A sum of squares for spinless fermions on a tree of five sites

The c are fermion operators, and n = c†c. There are N particles. Enclose the lowest eigenvalue E₀ of
  (a) H = −2n₁n₂ − 2n₂n₃ − 2n₂n₄ − 2n₄n₅ − (c†₁c₂ + c†₂c₃ + c†₂c₄ + c†₄c₅ + h.c.); N = 3
  (b) H = −n₁n₂ − n₂n₃ − n₂n₄ + 2n₄n₅ − (2c†₁c₂ + 2c†₂c₃ + 3c†₂c₄ + 2c†₄c₅ + h.c.); N = 3

Bounds are rounded outwards (lower ones down, upper ones up). Unless stated otherwise, percentages come from the rounded numbers as printed.

(a) The aim is to write the energy as a constant plus squares A†A, whose means cannot be negative. H is unchanged by complex conjugation and the site permutation (1 3). Average the ground state over the group that these generate, and write ≃ between operators that then have equal means. Then H ≃ −4c†₁c₂ − 2c†₂c₄ − 2c†₄c₅ − 4n₁n₂ − 2n₂n₄ − 2n₄n₅. Take
  A₁ = 2c₄ − 3c₅ + 3n₄c₅ − 2n₅c₄
    A₁†A₁ = 4n₄ + 9n₅ − 13n₄n₅ − (6c†₄c₅ + h.c.) ≃ 4n₄ + 9n₅ − 12c†₄c₅ − 13n₄n₅
  A₂ = 5c₂ − 9c₃ + 9n₂c₃ − 5n₃c₂
    A₂†A₂ = 25n₂ + 81n₃ − 106n₂n₃ − (45c†₂c₃ + h.c.) ≃ 81n₁ + 25n₂ − 90c†₁c₂ − 106n₁n₂
  A₃ = c†₁ − n₂c†₁
    A₃†A₃ = 1 − n₁ − n₂ + n₁n₂
  A₄ = 10n₂ − 9n₄ − 9c†₂c₄ + 10c†₄c₂ (a G condition, as squares of one-body operators are called)
    A₄†A₄ = 200n₂ + 162n₄ − 361n₂n₄ − (180c†₂c₄ + h.c.) ≃ 200n₂ + 162n₄ − 360c†₂c₄ − 361n₂n₄
  (Σn − 3) ≃ −3 + 2n₁ + n₂ + n₄ + n₅, whose mean is 0
Let W = 29A₁†A₁ + 8A₂†A₂ + 128A₃†A₃ + A₄†A₄ − 260(Σn − 3), and compare it with the energy term by term:
operator | coefficient in W | in 180H
c†₁c₂ | 8·(−90) = −720 | −720
c†₂c₄ | −360 | −360
c†₄c₅ | 29·(−12) = −348 | −360
n₁n₂ | 8·(−106) + 128 = −720 | −720
n₂n₄ | −361 | −360
n₄n₅ | 29·(−13) = −377 | −360
n₄ | 29·4 + 162 − 260 = 18 | 0
n₅ | 29·9 − 260 = 1 | 0
n₂ | 8·25 + 128·(−1) + 200 − 260 = 12 | 0
n₁ | 8·81 + 128·(−1) − 260·2 = 0 | 0
1 | 128 − 260·(−3) = 908 | 0
So 180H ≃ W − 908 − 12n₂ − 18n₄ − n₅ − 12c†₄c₅ + n₂n₄ + 17n₄n₅. As ⟨W⟩ ≥ 0 and products of n's have means in [0, 1] and the other terms in [−½, ½], E₀ ≥ (−908 − 12 − 18 − 1 − 6)/180 = −21/4 = −5.25.

For an upper bound, take the state (unnormalized; a ket lists its sites' occupations, and its own creation operators stand in the order of those sites):
  3|11100⟩ − 6|11010⟩ − 3|11001⟩ − 3|10110⟩ − 2|10101⟩ − |10011⟩ − 6|01110⟩ − 3|01101⟩ + |00111⟩ on sites 1, 2, 3, 4 and 5, with ⟨c†₁c₂⟩ = ⟨c†₂c₃⟩ = 4/19, ⟨c†₂c₄⟩ = 5/38, ⟨c†₄c₅⟩ = 7/19, ⟨n₁n₂⟩ = ⟨n₂n₃⟩ = 9/19, ⟨n₂n₄⟩ = 12/19, ⟨n₄n₅⟩ = 1/57
This gives −4·(4/19) − 2·(5/38) − 2·(7/19) = −35/19 from the hopping and −4·(9/19) − 2·(12/19) − 2·(1/57) = −182/57 from the interaction. So ⟨H⟩ = −287/57 ≤ −5.0350.

Hence −5.25 ≤ E₀ ≤ −5.0350, a gap of 12% of the energy that the trial state gains by hopping (1.842). Numerically (uncertified) E₀ ≈ −5.0432, so the lower bound has 96% of the slack. Of the unrounded lower bound's slack in the ground state, in shares rounded to add up, the squares in turn hold 16%, 14%, 3%, 40%, and the leftover terms 27%.

(b) Average as before. Then H ≃ −8c†₁c₂ − 6c†₂c₄ − 4c†₄c₅ − 2n₁n₂ − n₂n₄ + 2n₄n₅. Take
  A₁ = 3c₂ − 6c₄ + 4c₅ − 3n₂c₁ − 3n₂c₃
    A₁†A₁ = 9n₂ + 36n₄ + 16n₅ + 9n₁n₂ + 9n₂n₃ − (18c†₂c₄ − 12c†₂c₅ + 24c†₄c₅ − 9n₂c†₁c₃ − 18n₂c†₁c₄ + 12n₂c†₁c₅ − 18n₂c†₃c₄ + 12n₂c†₃c₅ + h.c.) ≃ 9n₂ + 36n₄ + 16n₅ − 36c†₂c₄ + 24c†₂c₅ − 48c†₄c₅ + 18n₁n₂ + 18n₂c†₁c₃ + 72n₂c†₁c₄ − 48n₂c†₁c₅
  A₂ = c†₂ + 4c†₄ + 3c†₅ − 2n₂c†₃
    A₂†A₂ = 26 + 3n₂ − 16n₄ − 9n₅ − 4n₂n₃ + (2c†₂c₃ − 4c†₂c₄ − 3c†₂c₅ − 12c†₄c₅ + 8n₂c†₃c₄ + 6n₂c†₃c₅ + h.c.) ≃ 26 + 3n₂ − 16n₄ − 9n₅ + 4c†₁c₂ − 8c†₂c₄ − 6c†₂c₅ − 24c†₄c₅ − 4n₁n₂ + 16n₂c†₁c₄ + 12n₂c†₁c₅
  A₃ = 10c†₂ + c†₃ − n₁c†₂ + 8n₂c†₁ + 4n₂c†₄
    A₃†A₃ = 101 − 19n₁ − 20n₂ − n₃ − 45n₁n₂ − 16n₂n₄ − (72c†₁c₂ + 10c†₂c₃ + 40c†₂c₄ − n₁c†₂c₃ − 4n₁c†₂c₄ + 8n₂c†₁c₃ + 32n₂c†₁c₄ + 4n₂c†₃c₄ + h.c.) ≃ 101 − 20n₁ − 20n₂ − 164c†₁c₂ − 80c†₂c₄ − 45n₁n₂ − 16n₂n₄ + 2n₁c†₂c₃ + 8n₁c†₂c₄ − 16n₂c†₁c₃ − 72n₂c†₁c₄
  A₄ = c†₂c₁ − c†₂c₃ + 4c†₂c₄ − 4n₂n₃
    A₄†A₄ = n₁ + n₃ + 16n₄ − n₁n₂ + 15n₂n₃ − 16n₂n₄ − (c†₁c₃ − 4c†₁c₄ + 4c†₃c₄ − n₂c†₁c₃ + 4n₂c†₁c₄ − 4n₂c†₃c₄ + 4n₃c†₁c₂ + 16n₃c†₂c₄ + h.c.) ≃ 2n₁ + 16n₄ − 2c†₁c₃ + 14n₁n₂ − 16n₂n₄ − 8n₁c†₂c₃ − 32n₁c†₂c₄ + 2n₂c†₁c₃
  (Σn − 3) ≃ −3 + 2n₁ + n₂ + n₄ + n₅, whose mean is 0
Let W = 2A₁†A₁ + 8A₂†A₂ + 4A₃†A₃ + A₄†A₄ + 40(Σn − 3):
operator | in W | in 80H
c†₁c₂ | 8·4 + 4·(−164) = −624 | −640
c†₂c₄ | 2·(−36) + 8·(−8) + 4·(−80) = −456 | −480
c†₄c₅ | 2·(−48) + 8·(−24) = −288 | −320
n₁n₂ | 2·18 + 8·(−4) + 4·(−45) + 14 = −162 | −160
n₂n₄ | 4·(−16) − 16 = −80 | −80
n₄n₅ | 0 | 160
n₂ | 2·9 + 8·3 + 4·(−20) + 40 = 2 | 0
c†₂c₅ | 2·24 + 8·(−6) = 0 | 0
n₄ | 2·36 + 8·(−16) + 16 + 40 = 0 | 0
n₂c†₁c₄ | 2·72 + 8·16 + 4·(−72) = −16 | 0
n₅ | 2·16 + 8·(−9) + 40 = 0 | 0
n₂c†₁c₅ | 2·(−48) + 8·12 = 0 | 0
n₂c†₁c₃ | 2·18 + 4·(−16) + 2 = −26 | 0
n₁ | 4·(−20) + 2 + 40·2 = 2 | 0
n₁c†₂c₃ | 4·2 − 8 = 0 | 0
n₁c†₂c₄ | 4·8 − 32 = 0 | 0
c†₁c₃ | −2 | 0
1 | 8·26 + 4·101 + 40·(−3) = 492 | 0
So 80H ≃ W − 492 − 2n₁ − 2n₂ − 16c†₁c₂ + 2c†₁c₃ − 24c†₂c₄ − 32c†₄c₅ + 2n₁n₂ + 160n₄n₅ + 26n₂c†₁c₃ + 16n₂c†₁c₄. Thus E₀ ≥ (−492 − 2 − 2 − 8 − 1 − 12 − 16 − 13 − 8)/80 = −6.925.

For an upper bound, take the state:
  3|11100⟩ − 3|11010⟩ − 3|11001⟩ − 4|10110⟩ − 3|10101⟩ − |10011⟩ − 3|01110⟩ − 3|01101⟩ + |00111⟩ on sites 1, 2, 3, 4 and 5, with ⟨c†₁c₂⟩ = ⟨c†₂c₃⟩ = 7/24, ⟨c†₂c₄⟩ = ⟨n₂n₄⟩ = 1/4, ⟨c†₄c₅⟩ = 5/12, ⟨n₁n₂⟩ = ⟨n₂n₃⟩ = 3/8, ⟨n₄n₅⟩ = 1/36
This gives −8·(7/24) − 6·(1/4) − 4·(5/12) = −11/2 from the hopping and −2·(3/8) − 1/4 + 2·(1/36) = −17/18 from the interaction. So ⟨H⟩ = −58/9 ≤ −6.4444.

Hence −6.925 ≤ E₀ ≤ −6.4444, a gap of 8.7% of the energy that the trial state gains by hopping (5.5). Numerically E₀ ≈ −6.4610, so the lower bound has 97% of the slack. The squares hold 7%, 1%, 2%, 5%, and the leftover terms 85%.